Raising a lower bound with T1 and T2 operators, a few at a time: one C=C bond of allyl alcohol with its C1–C2 bond stretched to 2.10 Å, with one electron added

Allyl alcohol (C₃H₆O, SMILES C=CCO, with its heavy atoms numbered from the left), with its C1–C2 bond stretched from 1.32 to 2.10 Å. We keep 4 electrons in 4 localized RHF/6-31G orbitals, and freeze the other 28. Filled in the mean field: 1 = σ(C1–C2), 2 = π(C1–C2). Empty: 3 = π*(C1–C2), 4 = σ*(C1–C2).

Let a_p and b_p remove an up and a down electron from orbital p, and E_pq = a_p†a_q + b_p†b_q. Then H = Σ h_pq E_pq + ½ Σ (pq|rs) (E_pq E_rs − δ_qr E_ps) is defined by these rounded integrals, with h_pq = h_qp and (pq|rs) = (qp|rs) = (rs|pq). Any others are set to zero. That can drop small repulsion integrals, apart from their mean field, which we add to h. With that and the rounding, this H is only a model of the active space. Energies are in millihartree.
h11 = −1780, h22 = −1384, h33 = −1333, h44 = −1425, h12 = 2, h14 = −10, h23 = 2, h34 = −4
(11|11) = 529, (11|22) = 388, (11|33) = 416, (11|44) = 512, (22|22) = 379, (22|33) = 384, (22|44) = 409, (33|33) = 444, (33|44) = 432, (44|44) = 551
(12|12) = 35, (13|13) = 24, (14|14) = 155, (23|23) = 148, (24|24) = 21, (34|34) = 28
(11|14) = −33, (11|23) = −23, (22|12) = −2, (22|14) = 24, (22|23) = 34, (33|14) = −39, (33|23) = −41, (44|12) = −2, (44|14) = 19, (44|23) = 20
(12|13) = −10, (12|24) = 4, (12|34) = 28, (13|24) = 19, (13|34) = −10, (14|23) = 119, (14|34) = 2, (23|34) = 2, (24|34) = 2

Here we add one electron, and keep the same orbitals and geometry.

E₀ is the lowest energy of this finite-basis H for N↑ = 3 up and N↓ = 2 down electrons. Write u_p = a_p†a_p and d_p = b_p†b_p for the occupations. ⟨H⟩ is linear in the moments, the expectation values of normal-ordered products, which make up the reduced density matrices (RDMs). As H is real, we can take the state to be real, so that a product and its adjoint have the same moment. Minimizing ⟨H⟩ over all values of the moments that meet a chosen set of necessary conditions is a semidefinite program, and gives a lower bound (the variational 2-RDM method, or bootstrap).

The N-representability conditions that we impose are:
- Sum rules: ⟨(N↑ − 3)X⟩ = ⟨(N↓ − 2)X⟩ = 0, where X is 1, a_p†a_q or b_p†b_q.
- The square O†O has ⟨O†O⟩ ≥ 0 for every real combination O of the operators in a chosen basis, so that their moment matrix ⟨A†B⟩ is positive semidefinite. It has a block for each way of changing N↑ and N↓: a†a (with b†b and 1), a†b, b†a, aa, ba, bb, a†a†, a†b†, b†b†, a, b, a† and b†. Complete blocks give the P (pair), Q (hole pair) and G (particle–hole) conditions.

For a cubic operator O, the three-body terms cancel in the anticommutator {O†, O} = O†O + OO†, which we take as its square. So ⟨{O†, O}⟩ ≥ 0 is one more condition on the same moments (Erdahl). Cubic operators in the basis get blocks of their own, with entries ⟨{A†, B}⟩. The blocks are a†aa (with b†ba), b†bb (with a†ba), a†bb and b†aa, which if complete give the T2 condition, and aaa, baa, bba and bbb, which give T1.

This H is small enough to diagonalize, so we do that first. To make a trial state, we take the main kets of the exact lowest state, and optimize and round their amplitudes. This trial state, which we don't normalize, gives an upper bound. In its kets, pq creates the singlet pair a_p†b_q† + a_q†b_p†, pp creates a_p†b_p†, and a lone p creates a_p†.
ψ = 500|11 22 3⟩ − 72|22 44 3⟩ + 47|14 33 2⟩ − 31|11 33 2⟩ − 21|12 33 4⟩ − 18|11 44 3⟩ + 17|14 22 3⟩ − 17|22 34 1⟩ + 13|11 22 4⟩ + 12|33 44 2⟩ − 4|11 33 4⟩ − 3|11 23 4⟩
Its energy is U ≈ −3898.612. The orbitals hold 1.93, 1.97, 1.03 and 0.08 electrons, each rounded separately. By the gap we mean U minus the lower bound, and by a gain or loss a rise or fall of the lower bound. We also use E₀ to judge our progress and decide when to stop.

We start with every linear and quadratic operator in the basis. The bound is then −3900.627.

At each step we look for single operators or small groups that would rule out the current minimizer, and shortlist them, mainly by cheap estimates that use ψ. We try each candidate by solving again, and keep the one that raises the bound most per operator. Those that we show or work through are picked afterwards: the winner, and a sample that favours large gains and violations. Choices are made before rounding, and ties or very near ties are broken arbitrarily. Gains, losses and computed bounds follow from the rounded gaps, so a very small gain or loss shows as zero. Moments, matrix entries, weights and other diagnostics are each rounded from unrounded values, so they can disagree in the last digits, or show as zero when small. Numbers are computed in floating point unless they are called proved. Proved bounds are rounded outwards, and the windows between them come from the printed numbers. By the minimizer we mean the optimal moments, taken near their analytic centre if they aren't unique.

The dual solution is a certificate: it writes ⟨H⟩ as the bound plus nonnegative terms, such as weighted squares. A term's slack is its value in ψ, so the slacks add up to the gap and show where the bound, or ψ, falls short. In a tight certificate, an operator's square can therefore have a large weight only if the operator nearly annihilates ψ. A certificate's split into squares isn't unique, so squares that we quote in different places can come from different splits. If a square averages to −v at the minimizer, forcing it up to zero should raise the bound by about kv²/2, where k is its stiffness. A new operator often gains more than that, since it allows other squares too. One extra solve gives the stiffness of every square: 1/k = gᵀ(∇²Φ)⁻¹g, where g is the gradient of that average with respect to the independent moments, and Φ = −μ Σ log det is the interior-point solver's barrier, summed over the blocks and scalar inequalities, at the central path's point with μ = gap/200.

Step 1. The gap is 2.015. We try 22 candidates, and show 6.
Terms with most slack, taking at most one from each block: the square of a1†a4 + 0.84 b1†b4 + 0.48 b2†b3 − 0.6 + … with weight 306 has 1.9.
add | lowest eigenvector of the enlarged matrix | eigenvalue −v | eigenvector's square in ψ | k | kv²/2 | gain
b2†b1a1, b2†b4a1, b2†b3a2, b2†b1a4, b3†b1a1 | 0.7 b2†b4a1 + 0.6 b2†b1a4 − 0.4 b2†b1a1 − 0.2 b3†b1a1 + … | −0.0033 | 0.00050 | 52000 | 0.28 | 0.483
b2†b1a1, b2†b4a1, b2†b1a4, b3†b1a1, b3†b4a4 | 0.6 b2†b4a1 + 0.5 b2†b1a4 − 0.5 b2†b1a1 − 0.4 b3†b4a4 + … | −0.0033 | 0.0015 | 40000 | 0.22 | 0.289
b2†b1a1, b2†b4a4, b3†b1a1, b3†b4a1, b3†b1a4 | 0.6 b3†b4a1 − 0.6 b2†b1a1 + 0.5 b3†b1a4 − 0.2 b2†b4a4 + … | −0.0024 | 0.0017 | 48000 | 0.14 | 0.208
a1†b2b1, a1†b4b3, a4†b2b1, a4†b3b1, a4†b4b2 | 0.6 a1†b2b1 − 0.6 a4†b3b1 + 0.5 a4†b4b2 − 0.2 a1†b4b3 + … | −0.0034 | 0.00033 | 250000 | 1.4 | 1.262
a1†b3b1, a4†b2b1, a4†b3b1, a4†b4b3 | 0.7 a1†b3b1 + 0.5 a4†b4b3 + 0.4 a4†b3b1 − 0.2 a4†b2b1 | −0.0029 | 0.00029 | 66000 | 0.28 | 0.429
a2†b3b2, a4†b2b1 | a2†b3b2 + 0.04 a4†b2b1 | −0.00042 | 0.000015 | 130000 | 0.011 | 0.026
We keep a1†b2b1, a1†b4b3, a4†b2b1, a4†b3b1 and a4†b4b2.

Step 2. The gap is 0.753. We try 25 candidates, and show 10.
Slack in each block or other part of the certificate, leaving out any that rounds to zero: a†a 0.58, a†b 0.03, bb 0.01, a†b† 0.09, b†b† 0.01, a†bb 0.03.
(a) The minimizer has ⟨u1d3⟩ = 0.0178 (0.0148 in ψ) and ⟨d1a1†a4⟩ = 0.0268 (0.0240 in ψ; coefficient −66 in ⟨H⟩, counting every term with this moment). For A = a1†b3b1, B = a4†b3b1 and C = a4†b2b1,
⟨{A†, A}⟩ = ⟨u1⟩ − ⟨u1d1⟩ − ⟨u1d3⟩ + ⟨d1d3⟩ = 0.0207
⟨{A†, B}⟩ = ⟨a1†a4⟩ − ⟨d1a1†a4⟩ − ⟨d3a1†a4⟩ = −0.0029, ⟨{B†, B}⟩ = ⟨u4⟩ − ⟨u4d1⟩ − ⟨u4d3⟩ + ⟨d1d3⟩ = 0.024
⟨{A†, C}⟩ = −⟨a1†b2†b3a4⟩ = 0.1297, ⟨{B†, C}⟩ = −⟨u4b2†b3⟩ + ⟨d1b2†b3⟩ = 0.052, ⟨{C†, C}⟩ = ⟨u4⟩ − ⟨u4d1⟩ − ⟨u4d2⟩ + ⟨d1d2⟩ = 0.94
So O = A + 0.4B − 0.16C has ⟨{O†, O}⟩ = −0.0019, against 0.00004 in ψ.
Adding a1†b3b1 would give the enlarged matrix the lowest eigenvalue −0.0019, whose eigenvector's square has stiffness 130000, which suggests a gain of 0.23. It gains 0.263.
(b) The minimizer has ⟨d4⟩ = 0.0350 (0.0339 in ψ) and ⟨d1d4⟩ = 0.0005 (0.0012 in ψ). For A = b4b1a2 and B = b4b3a4,
⟨{A†, A}⟩ = 1 − ⟨u2⟩ − ⟨d1⟩ − ⟨d4⟩ + ⟨u2d1⟩ + ⟨u2d4⟩ + ⟨d1d4⟩ = 0.0007
⟨{A†, B}⟩ = ⟨a2†b1†b3a4⟩ = −0.037, ⟨{B†, B}⟩ = 1 − ⟨u4⟩ − ⟨d3⟩ − ⟨d4⟩ + ⟨u4d3⟩ + ⟨u4d4⟩ + ⟨d3d4⟩ = 0.94
So O = A + 0.04B has ⟨{O†, O}⟩ = −0.00076, against 0.000005 in ψ.
Adding b4b1a2 and b4b3a4 would give eigenvalue −0.00071 and stiffness 190000, so we expect 0.048. They gain 0.051, though neither helps alone.
(c) The minimizer has ⟨a1†a4⟩ = 0.0186 (0.0170 in ψ; coefficient −20 in ⟨H⟩) and ⟨d4⟩ = 0.0350 (0.0339 in ψ). For A = b4b2a1, B = b4b2a4 and C = b4b3a4,
⟨{A†, A}⟩ = 1 − ⟨u1⟩ − ⟨d2⟩ − ⟨d4⟩ + ⟨u1d2⟩ + ⟨u1d4⟩ + ⟨d2d4⟩ = 0.0207
⟨{A†, B}⟩ = −⟨a1†a4⟩ + ⟨d2a1†a4⟩ + ⟨d4a1†a4⟩ = −0.0029, ⟨{B†, B}⟩ = 1 − ⟨u4⟩ − ⟨d2⟩ − ⟨d4⟩ + ⟨u4d2⟩ + ⟨u4d4⟩ + ⟨d2d4⟩ = 0.024
⟨{A†, C}⟩ = ⟨a1†b2†b3a4⟩ = −0.1297, ⟨{B†, C}⟩ = −⟨b2†b3⟩ + ⟨u4b2†b3⟩ + ⟨d4b2†b3⟩ = −0.052, ⟨{C†, C}⟩ = 1 − ⟨u4⟩ − ⟨d3⟩ − ⟨d4⟩ + ⟨u4d3⟩ + ⟨u4d4⟩ + ⟨d3d4⟩ = 0.94
So O = A + 0.4B + 0.16C has ⟨{O†, O}⟩ = −0.0019, against 0.00004 in ψ.
Adding b4b2a1, b4b2a4 and b4b3a4 would give eigenvalue −0.0018 and stiffness 98000, so we expect 0.16. They gain 0.199, though none of them helps alone.
Gains from other candidates: a1†b3b1, a2†b4b3 and a4†b4b3 → 0.473; a1†b4b2 → 0.141; a2†b2b1 → 0.033; a2†b3b1 → 0.022; a2†b4b1 → 0.000; a2†b4b3 → 0.074; a3†b3b2 → 0.006.
We keep a1†b3b1, which takes two electrons from σ(C1–C2) and π*(C1–C2) and puts one into σ(C1–C2). To see why a1†b3b1 and a4†b2b1 go together, note that a1†b3b1|14 33 2⟩ = a4†b2b1|11 22 3⟩ and a1†b3b1|12 33 4⟩ = −a4†b2b1|11 22 3⟩. In ψ, |14 33 2⟩, |12 33 4⟩ and |11 22 3⟩ have amplitudes 47, −21 and 500, so they cancel in a1†b3b1 − 0.14 a4†b2b1. Its square averages to 0.0039 in ψ, against 0.022 for a1†b3b1 alone. The new certificate has a1†b3b1 in the square of a1†b3b1 + 0.49 a4†b3b1 − 0.16 a4†b2b1 + 0.13 a1†b2b1 + …, with weight 190, and its cross terms with a1†b3b1 supply 60 of the coefficient 238 of ⟨a1†b2†b3a4⟩ in ⟨H⟩.

Step 3. The gap is 0.490. We try 24 candidates, and show 10.
Slack by part: a†a 0.339, a†b 0.030, bb 0.019, a†b† 0.057, b†b† 0.019, a†bb 0.026.
Terms with most slack: the square of a1†a4 + 0.64 b1†b4 + 0.62 a3†a2 − 1.14 + … with weight 57 has 0.25.
The minimizer has ⟨d2b1†b4⟩ = 0.0568 (0.0593 in ψ; coefficient 40 in ⟨H⟩) and ⟨u4d2⟩ = 0.028 (0.024 in ψ). For A = a1†b2b1, B = a4†b4b2, C = a1†b4b2 and D = a1†b4b3,
⟨{A†, A}⟩ = ⟨u1⟩ − ⟨u1d1⟩ − ⟨u1d2⟩ + ⟨d1d2⟩ = 0.0101
⟨{A†, B}⟩ = ⟨a1†b4†b1a4⟩ = 0.01342, ⟨{B†, B}⟩ = ⟨u4⟩ − ⟨u4d2⟩ − ⟨u4d4⟩ + ⟨d2d4⟩ = 0.0226
⟨{A†, C}⟩ = ⟨u1b1†b4⟩ − ⟨d2b1†b4⟩ = 0.0013, ⟨{B†, C}⟩ = ⟨a1†a4⟩ − ⟨d2a1†a4⟩ − ⟨d4a1†a4⟩ = 0.0014, ⟨{C†, C}⟩ = ⟨u1⟩ − ⟨u1d2⟩ − ⟨u1d4⟩ + ⟨d2d4⟩ = 0.0246
⟨{A†, D}⟩ = ⟨b1†b2†b4b3⟩ = 0.0888, ⟨{B†, D}⟩ = −⟨a1†b2†b3a4⟩ = 0.1292, ⟨{C†, D}⟩ = −⟨u1b2†b3⟩ + ⟨d4b2†b3⟩ = −0.0544, ⟨{D†, D}⟩ = ⟨u1⟩ − ⟨u1d3⟩ − ⟨u1d4⟩ + ⟨d3d4⟩ = 0.941
So O = A + 0.6B − 0.5C − 0.2D has ⟨{O†, O}⟩ = −0.0014, against 0.00015 in ψ.
Adding a1†b4b2 would give eigenvalue −0.0011 and stiffness 54000, so we expect 0.033. It gains 0.085.
Other candidates:
add | eigenvector | −v | in ψ | k | kv²/2 | gain
a2†b3b1 | 0.7 a1†b3b1 + 0.5 a4†b3b1 − 0.3 a4†b4b2 − 0.2 a2†b3b1 + … | −0.00060 | 0.00055 | 210000 | 0.038 | 0.073
a2†b4b1 | 0.7 a1†b2b1 + 0.5 a2†b4b1 + 0.4 a4†b4b2 − 0.3 a4†b3b1 + … | −0.00013 | 0.00030 | 27000 | <0.001 | 0.000
a2†b4b2 | 0.7 a1†b3b1 + 0.5 a4†b3b1 − 0.3 a4†b4b2 + 0.2 a2†b4b2 + … | −0.00055 | 0.00049 | 260000 | 0.039 | 0.075
a2†b4b3 | 0.6 a4†b3b1 − 0.6 a4†b4b2 − 0.4 a1†b2b1 − 0.03 a2†b4b3 + … | −0.00069 | 0.00064 | 160000 | 0.038 | 0.112
a3†b4b1 | 0.6 a3†b4b1 + 0.6 a1†b2b1 + 0.4 a4†b4b2 − 0.3 a4†b3b1 + … | −0.0011 | 0.00070 | 16000 | 0.010 | 0.017
a3†b3b2 | 0.6 a3†b3b2 − 0.5 a1†b2b1 − 0.5 a4†b4b2 + 0.3 a4†b3b1 + … | −0.0013 | 0.00051 | 20000 | 0.017 | 0.028
a4†b3b2 | 0.7 a4†b3b2 + 0.4 a4†b3b1 − 0.4 a4†b4b2 − 0.4 a1†b2b1 + … | −0.0010 | 0.00044 | 69000 | 0.035 | 0.063
b2b1a2, b4b1a4 | b4b1a4 + 0.04 b2b1a2 | −0.0010 | 0.00001 | 85000 | 0.043 | 0.096
b4b1a2, b4b3a4 | b4b1a2 + 0.04 b4b3a4 | −0.00064 | 0.000001 | 210000 | 0.043 | 0.051
We keep a2†b4b3, which takes two electrons from π*(C1–C2) and σ*(C1–C2) and puts one into π(C1–C2).

Step 4. The gap is 0.378. We try 24 candidates.
As a check, we then solve for each operator not yet in block a†bb, with these gains: a1†b4b1 → 0.005; a1†b3b2 → 0.000; a1†b4b2 → 0.085; a2†b2b1 → 0.002; a2†b3b1 → 0.007; a2†b4b1 → 0.002; a2†b3b2 → 0.074; a2†b4b2 → 0.007; a3†b2b1 → 0.005; a3†b3b1 → 0.008; a3†b4b1 → 0.022; a3†b3b2 → 0.036; a3†b4b2 → 0.009; a3†b4b3 → 0.012; a4†b4b1 → 0.006; a4†b3b2 → 0.135; a4†b4b3 → 0.098.
The best of these is also the best of our candidates. We keep a4†b3b2, which takes two electrons from π(C1–C2) and π*(C1–C2) and puts one into σ*(C1–C2). Note that (a4†b3b2)†|11 44 3⟩ = (a2†b4b3)†|11 22 3⟩. These kets have amplitudes −18 and 500 in ψ, so they cancel in the adjoint of a4†b3b2 + 0.036 a2†b4b3. Its square averages to 0.000002 in ψ, against 0.0012 for a4†b3b2 alone. The new certificate has a4†b3b2 in the square of a4†b3b2 − 0.17 a1†b2b1 − 0.09 a1†b3b1 + 0.04 a2†b4b3 + …, with weight 186, and its cross terms with a4†b3b2 supply 14 of the coefficient 42 of ⟨a2†b2†b4a4⟩ in ⟨H⟩.

Step 5. The gap is 0.243. We try 24 candidates, and show 7.
(a) The minimizer has ⟨u4d3⟩ = 0.0231 (0.0208 in ψ) and ⟨u4d1⟩ = 0.0237 (0.0205 in ψ). For A = a4†b3b1, B = a4†b4b3, C = a4†b2b1 and D = a1†b4b3,
⟨{A†, A}⟩ = ⟨u4⟩ − ⟨u4d1⟩ − ⟨u4d3⟩ + ⟨d1d3⟩ = 0.0236
⟨{A†, B}⟩ = ⟨u4b1†b4⟩ − ⟨d3b1†b4⟩ = −0.0023, ⟨{B†, B}⟩ = ⟨u4⟩ − ⟨u4d3⟩ − ⟨u4d4⟩ + ⟨d3d4⟩ = 0.0122
⟨{A†, C}⟩ = −⟨u4b2†b3⟩ + ⟨d1b2†b3⟩ = 0.0544, ⟨{B†, C}⟩ = ⟨b1†b2†b4b3⟩ = 0.0888, ⟨{C†, C}⟩ = ⟨u4⟩ − ⟨u4d1⟩ − ⟨u4d2⟩ + ⟨d1d2⟩ = 0.938
⟨{A†, D}⟩ = ⟨a1†b1†b4a4⟩ = −0.1359, ⟨{B†, D}⟩ = ⟨a1†a4⟩ − ⟨d3a1†a4⟩ − ⟨d4a1†a4⟩ = 0.0314, ⟨{C†, D}⟩ = 0, ⟨{D†, D}⟩ = ⟨u1⟩ − ⟨u1d3⟩ − ⟨u1d4⟩ + ⟨d3d4⟩ = 0.940
So O = A + 0.7B − 0.13C + 0.12D has ⟨{O†, O}⟩ = −0.0019, against 0.00037 in ψ.
Adding a4†b4b3 would give eigenvalue −0.0019 and stiffness 14000, so we expect 0.025. It gains 0.105.
(b) The minimizer has ⟨d2b1†b4⟩ = 0.0568 (0.0593 in ψ; coefficient 40 in ⟨H⟩). For A = a1†b2b1, B = a1†b4b2 and C = a1†b4b3,
⟨{A†, A}⟩ = ⟨u1⟩ − ⟨u1d1⟩ − ⟨u1d2⟩ + ⟨d1d2⟩ = 0.00996
⟨{A†, B}⟩ = ⟨u1b1†b4⟩ − ⟨d2b1†b4⟩ = 0.0019, ⟨{B†, B}⟩ = ⟨u1⟩ − ⟨u1d2⟩ − ⟨u1d4⟩ + ⟨d2d4⟩ = 0.0246
⟨{A†, C}⟩ = ⟨b1†b2†b4b3⟩ = 0.0888, ⟨{B†, C}⟩ = −⟨u1b2†b3⟩ + ⟨d4b2†b3⟩ = −0.054, ⟨{C†, C}⟩ = ⟨u1⟩ − ⟨u1d3⟩ − ⟨u1d4⟩ + ⟨d3d4⟩ = 0.940
So O = A − 0.3B − 0.11C has ⟨{O†, O}⟩ = −0.00069, against 0.00016 in ψ.
Adding a1†b4b2 would give eigenvalue −0.0015 and stiffness 46000, so we expect 0.052. It gains 0.089.
Gains from other candidates: a2†b4b1 → 0.002; a2†b3b2 → 0.031; a3†b3b2 → 0.059; a3†b4b2 → 0.013; b2b1a1, b3b1a1 and b4b3a1 → 0.016.
We keep a4†b4b3, which takes two electrons from π*(C1–C2) and σ*(C1–C2) and puts one into σ*(C1–C2).

Step 6. The gap is 0.138. We try 23 candidates, and show 10.
Slack by part: a†a 0.040, a†b 0.010, a†b† 0.031, b†b† 0.001, a†bb 0.056.
Terms with most slack: the square of a1†b2b1 + 0.64 a4†b4b2 − 0.57 a4†b3b1 − 0.26 a1†b4b3 + … with weight 318 has 0.039; the square of b1†b4 + 0.78 a2†a1 + 0.65 a3†a2 + 0.58 b2†b3 + … with weight 8.9 has 0.027.
(a) The minimizer has ⟨u1b1†b4⟩ = 0.0596 (0.0585 in ψ; coefficient −66 in ⟨H⟩) and ⟨d2b1†b4⟩ = 0.0584 (0.0593 in ψ; coefficient 40 in ⟨H⟩). For A = a1†b2b1, B = a1†b4b2, C = a1†b4b3 and D = a4†b2b1,
⟨{A†, A}⟩ = ⟨u1⟩ − ⟨u1d1⟩ − ⟨u1d2⟩ + ⟨d1d2⟩ = 0.0097
⟨{A†, B}⟩ = ⟨u1b1†b4⟩ − ⟨d2b1†b4⟩ = 0.00118, ⟨{B†, B}⟩ = ⟨u1⟩ − ⟨u1d2⟩ − ⟨u1d4⟩ + ⟨d2d4⟩ = 0.0240
⟨{A†, C}⟩ = ⟨b1†b2†b4b3⟩ = 0.0883, ⟨{B†, C}⟩ = −⟨u1b2†b3⟩ + ⟨d4b2†b3⟩ = −0.0547, ⟨{C†, C}⟩ = ⟨u1⟩ − ⟨u1d3⟩ − ⟨u1d4⟩ + ⟨d3d4⟩ = 0.941
⟨{A†, D}⟩ = ⟨a1†a4⟩ − ⟨d1a1†a4⟩ − ⟨d2a1†a4⟩ = −0.0311, ⟨{B†, D}⟩ = ⟨a1†b1†b4a4⟩ = −0.1359, ⟨{C†, D}⟩ = 0, ⟨{D†, D}⟩ = ⟨u4⟩ − ⟨u4d1⟩ − ⟨u4d2⟩ + ⟨d1d2⟩ = 0.94
So O = A − 0.8B − 0.14C − 0.1D has ⟨{O†, O}⟩ = −0.0015, against 0.00032 in ψ.
Adding a1†b4b2 would give eigenvalue −0.0013 and stiffness 53000, so we expect 0.045. It gains 0.063.
(b) The minimizer has ⟨d3⟩ = 0.0342 (0.0327 in ψ) and ⟨d4⟩ = 0.0350 (0.0339 in ψ). For A = b4b3a1, B = b3b1a1 and C = b2b1a1,
⟨{A†, A}⟩ = 1 − ⟨u1⟩ − ⟨d3⟩ − ⟨d4⟩ + ⟨u1d3⟩ + ⟨u1d4⟩ + ⟨d3d4⟩ = 0.00965
⟨{A†, B}⟩ = ⟨b1†b4⟩ − ⟨u1b1†b4⟩ − ⟨d3b1†b4⟩ = −0.0012, ⟨{B†, B}⟩ = 1 − ⟨u1⟩ − ⟨d1⟩ − ⟨d3⟩ + ⟨u1d1⟩ + ⟨u1d3⟩ + ⟨d1d3⟩ = 0.0240
⟨{A†, C}⟩ = ⟨b1†b2†b4b3⟩ = 0.0883, ⟨{B†, C}⟩ = −⟨b2†b3⟩ + ⟨u1b2†b3⟩ + ⟨d1b2†b3⟩ = 0.055, ⟨{C†, C}⟩ = 1 − ⟨u1⟩ − ⟨d1⟩ − ⟨d2⟩ + ⟨u1d1⟩ + ⟨u1d2⟩ + ⟨d1d2⟩ = 0.941
So O = A + 0.3B − 0.11C has ⟨{O†, O}⟩ = −0.00058, against 0.00016 in ψ.
Adding b2b1a1, b3b1a1 and b4b3a1 would give eigenvalue −0.00051 and stiffness 190000, so we expect 0.025. They gain 0.018, though none of them helps alone.
Gains from other candidates: a1†b4b2, a2†b4b1 and a3†b3b2 → 0.080; a2†b3b1 → 0.010; a2†b4b1 → 0.002; a2†b3b2 → 0.017; a3†b3b2 → 0.040; a3†b4b2 → 0.018; a3†b4b3 → 0.039; b4b1a2 and b4b3a4 → 0.005.
We keep a1†b4b2, which takes two electrons from π(C1–C2) and σ*(C1–C2) and puts one into σ(C1–C2). The new certificate has a1†b4b2 in the square of a1†b2b1 − 0.72 a1†b3b1 + 0.69 a4†b4b2 − 0.28 a1†b4b2 − 0.24 a1†b4b3 + …, with weight 176, and its cross terms with a1†b4b2 supply −24 of the coefficient −46 of ⟨u1b2†b3⟩ in ⟨H⟩.

With 10 operators added, the bound is −3898.687 and the gap is 0.075. We stop here, because little is left to gain in this way.

To judge what completing one block would gain, we can add up kv²/2 over the negative eigenvectors that it would have at the last minimizer:
block | lowest eigenvalue | Σ kv²/2 | gain
a†aa | −0.0015 | 0.10 | 0.046
b†bb | −0.0013 | 0.18 | 0.045
a†bb | −0.0014 | 0.029 | 0.046
b†aa | 0.0001 | 0 | 0.000
aaa | 0.0013 | 0 | 0.000
baa | 0.0001 | 0 | 0.000
bba | −0.0014 | 0.029 | 0.046
bbb | 0 | 0 | 0.000
Completing every cubic block would leave a gap of 0.029.

A cheaper search takes the candidate with the highest score per operator at each step, without trying the others. Let −v be the lowest eigenvalue that the candidate's block would have at the minimizer, and s the average in ψ of that eigenvector's square. From the same start, each score picks up to 10 operators, and stops sooner if it finds no candidate that fits. These are its picks, and the gap after each:
By the violation v: b2†b1a1, b2†b4a1, b2†b1a4 and b3†b1a1 → 1.824; b2†b3a2 → 1.532; b3†b4a4 → 1.421; b2†b4a4 → 1.122; b3†b2a2 → 1.016; b3†b1a4 → 0.987; b3†b1a2 → 0.950.
By the relative violation v/(v + s): a2†b4b3 and a4†b3b2 → 1.984; a2†b2b1 → 1.983; a2†b3b1 → 1.983; a1†b3b2 → 1.952; a4†b4b1 → 1.949; a3†b4b3 → 1.948; b4b3a1 and b4b2a4 → 1.946; a3†b2b1 → 1.946.
By their product v²/(v + s): a1†b2b1, a1†b4b3, a4†b2b1 and a4†b3b1 → 1.710; a4†b4b2 → 0.753; a1†b4b2 → 0.612; a1†b3b1 → 0.405; a2†b3b2 → 0.307; a4†b3b2 → 0.242; a2†b4b3 → 0.120.
By the estimate kv²/2, capped at gap × v/(v + s): a1†b2b1, a1†b4b3, a4†b2b1 and a4†b3b1 → 1.710; a4†b4b2 → 0.753; a1†b3b1 → 0.490; a2†b4b2 → 0.415; b4b1a2 and b4b3a4 → 0.352; a1†b4b2 → 0.265.
The search above, which also tried larger groups, left 0.075 after 10 operators.

The sum-of-squares certificate for the conditions that we chose, rounded to rational numbers and verified in exact arithmetic, proves E₀ ≥ −3898.687. These are some of its main squares:
weight | operator | slack
644 | a1†b1† + 0.15 a4†b4† + 0.09 a2†b2† + 0.07 a4†b1† + … | 0.0005
217 | a1†b2† + 0.24 a2†b1† + 0.21 a4†b2† + 0.18 a3†b4† + … | 0.001
103 | a1†b4 + 0.18 a3†b4 − 0.15 a4†b1 − 0.14 a1†b1 + … | 0.0005
342 | a1†b2b1 + 0.65 a4†b4b2 − 0.56 a4†b3b1 − 0.26 a1†b4b3 + … | 0.035
211 | a4†b3b2 − 0.05 a1†b3b1 − 0.04 a4†b3b1 + 0.04 a4†b4b2 + … | 0.003
157 | a1†b3b1 + 0.2 a1†b4b2 − 0.12 a4†b2b1 + 0.1 a4†b4b3 + … | 0.002
Note that a1†b1†|22 44 3⟩ = a4†b4†|11 22 3⟩. These kets have amplitudes −72 and 500 in ψ, so they cancel in a1†b1† + 0.14 a4†b4†. Its square averages to 0.00024 in ψ, against 0.020 for a1†b1† alone.
Since a2†b1† puts an electron into the nearly full π(C1–C2), it nearly annihilates ψ, and its square averages to only 0.0017 there.
Note that a1†b4|22 44 3⟩ = −a4†b1|11 22 3⟩. These kets have amplitudes −72 and 500 in ψ, so they cancel in a1†b4 − 0.14 a4†b1. Its square averages to 0.00024 in ψ, against 0.020 for a1†b4 alone.

With the trial state, we have proved −3898.687 ≤ E₀ ≤ −3898.612, a window of 0.075. Our earlier diagonalization gave E₀ ≈ −3898.641, so the lower bound is off by 0.046 and the upper by 0.029.